The occupation of π₅ in 4-methylimidazole from density matrices under an energy cap

4-Methylimidazole, C₄H₆N₂, has the SMILES Cc1c[nH]cn1, whose order numbers its heavy atoms. Its heavy atoms are held planar, with these (x, y, z) in Å and their images under x → −x: C1 (0, 0.23, 1.91), C2 (0, 0.13, 0.41), C3 (0, −0.99, −0.37), N4 (0, −0.54, −1.68), C5 (0, 0.83, −1.62), N6 (0, 1.26, −0.39), H on C1 (−0.88, 0.78, 2.27), H on C1 (0, −0.76, 2.37). The other hydrogens lie on the outer bisectors, with C–H = 1.09 Å and N–H = 1.01 Å. π means odd in x. Ĥ is the Coulomb Hamiltonian of 8 π electrons (36 more are frozen) in 7 orbitals: π₁² π₂² π₃² π₄² of Hartree–Fock (RHF) in cc-pVDZ, and the 3 virtual π combinations closest to the STO-3G space. Its rounded integrals define a finite-basis problem, not the continuum one. Energies are in mEh, with totals counted from E(RHF) = −263.877 Eh. The Fock levels are π₁ −597 (29% on N4), π₂ −542 (41% on C1), π₃ −385 (46% on N6), π₄ −308 (39% on C3), π₅ 282 (38% on C5), π₆ 343 (37% on C2) and π₇ 665 (47% each on C1 and H). Percentages are uncertified weights of orbitals on atoms (all H together) and, below, of vectors in excitations i → a of the RHF determinant (only the largest are listed).

ψ is the lowest of 490 ¹A′ states (in Cs), and A is the occupation of π₅, the number of electrons in that orbital. Operators are projected on these states. Enclose ⟨A⟩ in ψ by semidefinite programs over the 665 elements of the one- and two-electron density matrices, given the electron number N, the spin S and an upper bound U on the energy. Bounds are rounded outwards. Widths are taken from the printed bounds; other table entries, intermediate steps and diagnostics use unrounded values.

The one-electron matrix of A has the rounded eigenvalues 0 (×6), 1. Filling the unrounded ones from either end with 4 pairs gives A₋ = 0 ≤ A ≤ A₊ = 2. Every state has ⟨O†O⟩ ≥ 0 for O ~ aa (D), a†a† (Q) and a†a (G), and ⟨O†O + OO†⟩ ≥ 0 for aaa (T1). For O ~ a†a that keep its spin and spatial symmetry, the eigenstate ψ also obeys 21 Brillouin equations ⟨[Ĥ, O]⟩ = 0 (B) and, being the lowest, stability, ⟨[O†, [Ĥ, O]]⟩ ≥ 0 (St). So ⟨A⟩ lies between the extremes of A over all density matrices that pass these tests and have ⟨Ĥ⟩ ≤ U; no gap is needed. With U = −57.75, from full CI, verified dual solutions give these intervals, whose widths are in units of 0.0621, the distance from RHF's 0 to the uncertified true 0.0621:
conditions | largest block | seconds | energy ≥ | ⟨A⟩ | width
D and occupations ≤ 2 | 28 | 0.97 | −2118 | [A₋, A₊] | 32
DQ | 28 | 1.9 | −124 | [0.00, 0.58] | 9.3
DQG | 49 | 4.5 | −62.3 | [0.02, 0.13] | 1.8
DQG + B | 49 | 4.1 | −62.3 | [0.02, 0.13] | 1.8
DQG + T1 | 112 | 11 | −58.57 | [0.044, 0.086] | 0.68
DQG + T1 + B | 112 | 11 | −58.57 | [0.044, 0.086] | 0.68

B removes under 3% of the DQG width. It cannot raise the energy bound, since the relaxed set is closed under orbital rotations. T1 takes the distance from that bound to U from 4.55 to 0.82, for which a square-root law predicts a width of 0.11×√(0.82/4.55) ≈ 0.047; it is 0.042. Keeping occupations between 0 and 2, DQG + B gives [0.02, 0.15] without D, [0.01, 0.24] without Q and [0.00, 0.58] without G.

On states of this N and S, with the squares O†O sorted by O's spin, the DQG certificates read, with rounded multipliers, A − 0.02 ⪰ 0.00348(U − Ĥ) + squares, whose mean in ψ includes 39% from singlet G, 25% from triplet G and 13% from triplet Q; and 0.13 − A ⪰ 0.00785(U − Ĥ) + squares, whose mean in ψ includes 39% from singlet G, 20% from singlet Q and 19% from singlet D. DQG's extreme one-electron density matrices (uncertified) differ most in:
element | of A | at the minimum | in ψ | at the maximum
π₅ | 1 | 0.028 | 0.062 | 0.129
π₄ | 0 | 1.964 | 1.942 | 1.893
π₃ | 0 | 1.974 | 1.964 | 1.940
π₆ | 0 | 0.048 | 0.052 | 0.068
The minimum has |⟨[Ĥ, O]⟩| = 7.0 for the rotation of π₁ into π₅, and a violated doublet T1 condition, led by a(π₄) a(π₄) a(π₅). The maximum has |⟨[Ĥ, O]⟩| = 5.9 for the rotation of π₁ into π₅, and a violated doublet T1 condition, led by a(π₄) a(π₄) a(π₆).

Looser caps give these intervals, beside the extremes over genuine states under the same cap:
cap U | all ¹A′ states (uncertified) | DQG | DQG + B | DQG + B + St
none | – | [A₋, A₊] | [A₋, A₊] | [A₋, 1.76]
0 (RHF) | [0.00, 0.37] | [A₋, 0.41] | [A₋, 0.41] | [A₋, 0.41]
−55.7 (CISD) | [0.034, 0.099] | [0.02, 0.15] | [0.02, 0.15] | [0.02, 0.15]
−57.75 (full CI) | [0.0603, 0.0639] | [0.02, 0.13] | [0.02, 0.13] | [0.02, 0.13]

With no cap, B and St leave 88% of DQG's interval, and B alone 100%.